Delsarte–Yudin bounds for 8 particles on a circle with the dome-shaped repulsion max(0, 1 − (r/1.1)²)²

N = 8 classical particles lie on the unit circle in ℝ², and r is the chord between two. The energy E sums max(0, 1 − (r/1.1)²)² over all 28 pairs, and E₀ is its minimum. Particles may coincide.

Bounds are rounded outwards (lower ones down, upper ones up). Gaps and the slack on the trial come from the printed bounds, and shares of the slack are rounded so that they add up.

Write max(0, 1 − (r/1.1)²)² as f(t), with t = x·y = 1 − r²/2. For a pair at the angle θ put P_k(t) = cos kθ. By the addition theorem, each structure factor S_k = 1 + (1/4) Σ_pairs P_k(t) is a sum of squares. For h = Σ c_k P_k,
E = 32 c₀ − 4 h(1) + Σ_pairs (f − h) + 4 Σ_(k≥1) c_k S_k,
so E₀ ≥ 32 c₀ − 4 h(1) if h ≤ f and c₁, c₂, … ≥ 0. Numerically f = 0.191 + 0.348 P₁ + 0.260 P₂ + 0.152 P₃ + 0.0599 P₄ + 0.00538 P₅ − 0.0123 P₆ − 0.00829 P₇ + 0.000349 P₈ + … The negative P₆ term rules out h = f.

Linear programs find h, and interval arithmetic proves h ≤ f. The dual optimum (uncertified) gives a particle w partners at each contact point t, and its first negative S_k shows the least degree worth trying next. Up to degree 2 nothing beats h = 0 noticeably.
degree | t (w) with w ≥ 0.01 | f(t) | lower bound | next S_k ≤ −0.002 (k ≤ 30) | seconds
3 | −0.74 (3.7), 0.54 (3.3) | 0, 0.057 | 0.75 | S₄ = −4.8 | 0.04
4 | −1 (1.4), −0.454 (2.8), 0.551 (2.6), 1 (0.23) | 0, 0, 0.066, 1 | 1.625 | S₅ = −1.6 | 0.05
5 | −1 (1.3), −0.5 (2.7), 0.5 (2.7), 1 (0.33) | 0, 0, 0.03, 1 | 1.654 | – | 0.07

The best of 300 descents has, numerically, the same distances around every particle. Its pairs lie at t = −1 (×4), −0.707 (×8), 0 (×8), 0.707 (×8), where f = 0, 0, 0, 0.2661 (at the unrounded t). Its S_k start 0, 0, 0, 0, 0, 0, 0, 8.0. Its verified energy gives 1.654 ≤ E₀ ≤ 2.130. Relative to the upper bound, the gap is 65% at degree 3, 24% at 4 and 22% at 5.

A short certificate is exactly
h = 0.1753 + 0.343 P₁ + 0.27 P₂ + 0.157 P₃ + 0.054 P₄,
with h ≤ f proved on 12 subintervals. It has h(1) = 0.9993 against f(1) = 1, so E₀ ≥ 1.612. Its slack on the trial is 0.518. From unrounded values, the S_k supply under 0.1% of that. The table shares out the rest, assigning the trial's pairs to the nearest local minimum of f − h.
t | P₁, P₂, P₃, P₄ | f | h | pairs | share of slack
−1 | −1, 1, −1, 1 | 0 | −0.0007 | 4 | 0.5%
−0.453 | −0.453, −0.59, 0.987, −0.305 | 0 | −0.0007 | 16 | 78.9%
0.551 | 0.551, −0.393, −0.984, −0.691 | 0.0665 | 0.0664 | 8 | 20.6%
1 | 1, 1, 1, 1 | 1.0000 | 0.9993 | 0 | 0%

The same h gives E₀ ≥ 0.08765N² − 0.49965N for every N.
N | lower | trial's sites × occupancy | upper
6 | 0.1575 | 6×1 | 0.1808
7 | 0.797 | 7×1 | 0.999
8 | 1.612 | 8×1 | 2.130
9 | 2.602 | 2×2 + 5×1 | 3.281
10 | 3.768 | 4×2 + 2×1 | 4.383